Delsarte–Yudin bounds for 7 particles on a circle with the attractive–repulsive power law r³ − 2r²

N = 7 classical particles lie on the unit circle in ℝ², and r is the chord between two. The energy E sums r³ − 2r² over all 21 pairs, and E₀ is its minimum. Particles may coincide.

Bounds, including those on the energy's second difference in N, are rounded outwards (lower ones down, upper ones up). Gaps and the slack on the trial come from the printed bounds, and shares of the slack are rounded so that they add up.

Write r³ − 2r² as f(t), with t = x·y = 1 − r²/2. For a pair at the angle θ put P_k(t) = cos kθ. By the addition theorem, each structure factor S_k = 1 + (2/7) Σ_pairs P_k(t) is a sum of squares. For h = Σ c_k P_k,
E = 24.5 c₀ − 3.5 h(1) + Σ_pairs (f − h) + 3.5 Σ_(k≥1) c_k S_k,
so E₀ ≥ 24.5 c₀ − 3.5 h(1) if h ≤ f and c₁, c₂, … ≥ 0. Numerically f = −0.605 − 0.0744 P₁ + 0.582 P₂ + 0.0647 P₃ + 0.0176 P₄ + 0.00678 P₅ + 0.00317 P₆ + … The negative P₁ term rules out h = f.

Linear programs find h, and interval arithmetic proves h ≤ f. The dual optimum (uncertified) gives a particle w partners at each contact point t, and its first negative S_k shows the least degree worth trying next.
degree | t (w) with w ≥ 0.01 | f(t) | lower bound | next S_k ≤ −0.002 (k ≤ 30) | seconds
1 | 0.111 (6) | −1.185 | −24.89 | S₂ = −4.9 | 0.03
2 | 0.645 (6) | −0.822 | −17.25 | S₃ = −4.2 | 0.05
3 | −0.185 (1.9), 0.769 (4.1) | −1.091, −0.61 | −15.976 | S₄ = −1.5 | 0.04
4 | −0.035 (2.2), 0.807 (3.8) | −1.162, −0.532 | −15.950 | S₅ = −3.2 | 0.05
5 | 0.134 (2.8), 0.87 (3.2) | −1.185, −0.387 | −15.842 | S₆ = −4.1 | 0.05
7 | −0.158 (1.3), 0.452 (2.2), 0.899 (2.5) | −1.107, −1.045, −0.313 | −15.816 | S₈ = −2.6 | 0.06
9 | −0.26 (0.86), 0.196 (1.4), 0.642 (1.8), 0.924 (1.9) | −1.04, −1.177, −0.826, −0.245 | −15.804 | S₁₀ = −0.44 | 0.07
12 | −0.265 (0.78), 0.112 (1), 0.469 (1.2), 0.755 (1.4), 0.937 (1.6) | −1.036, −1.185, −1.03, −0.637, −0.207 | −15.802 | S₁₄ = −0.098 | 0.08
30 | −0.277 (0.73), …, 0.643 (0.32), 0.75 (1.1), 0.859 (0.19), 0.938 (1.5) | −1.026, …, −0.825, −0.646, −0.414, −0.204 | −15.802 | – | 0.2

The best of 300 descents has, numerically, 4 kinds of site (2 + 2 + 2 + 1). Its pairs lie at t = −0.904 (×1), −0.585 (×2), −0.176 (×2), −0.120 (×1), 0.219 (×2), 0.321 (×2), 0.580 (×2), 0.663 (×2), 0.700 (×1), 0.875 (×2), 0.901 (×2), 0.922 (×2), where f = −0.1846, −0.6958, −1.097, −1.127, −1.172, −1.133, −0.9104, −0.7943, −0.7357, −0.3741, −0.3067, −0.2507 (at the unrounded t). Its S_k start 3.0, 0.018, 0.18, 0.012, 0.15, 0.0082. Its verified energy gives −15.802 ≤ E₀ ≤ −15.515. Random positions average −12.699, so the correlation energy (the amount that the upper bound saves) is 2.816. Relative to the correlation energy, the gap is 333% at degree 1, 62% at 2, 16% at 3, 15% at 4, 12% at 5, 11% at 7, 10% at 9, 10% at 12 and 10% at 30.

A short certificate is exactly
h = −0.6492 + 0.523 P₂ + 0.097 P₃ + 0.011 P₅,
with h ≤ f proved on 17 subintervals. It has h(1) = −0.0182 against f(1) = 0, so E₀ ≥ −15.842. Its slack on the trial is 0.327. From unrounded values, the S_k supply 30.9% of that, including S₂ (9.9%) and S₃ (19.2%). The table shares out the rest, assigning the trial's pairs to the nearest local minimum of f − h.
t | P₂, P₃, P₅ | f | h | pairs | share of slack
0.174 | −0.939, −0.501, 0.767 | −1.1807 | −1.1807 | 10 | 64.0%
0.869 | 0.51, 0.018, −0.851 | −0.3899 | −0.3899 | 11 | 5.1%

The same h gives E₀ ≥ −0.3246N² + 0.0091N for every N.
N | lower | upper
5 | −8.070 | −7.907
6 | −11.631 | −11.395
7 | −15.842 | −15.515
8 | −20.702 | −20.267
9 | −26.211 | −25.652
With the best bounds for 7, this puts E₀(8) − 2E₀(7) + E₀(6) between −1.4 and −0.05.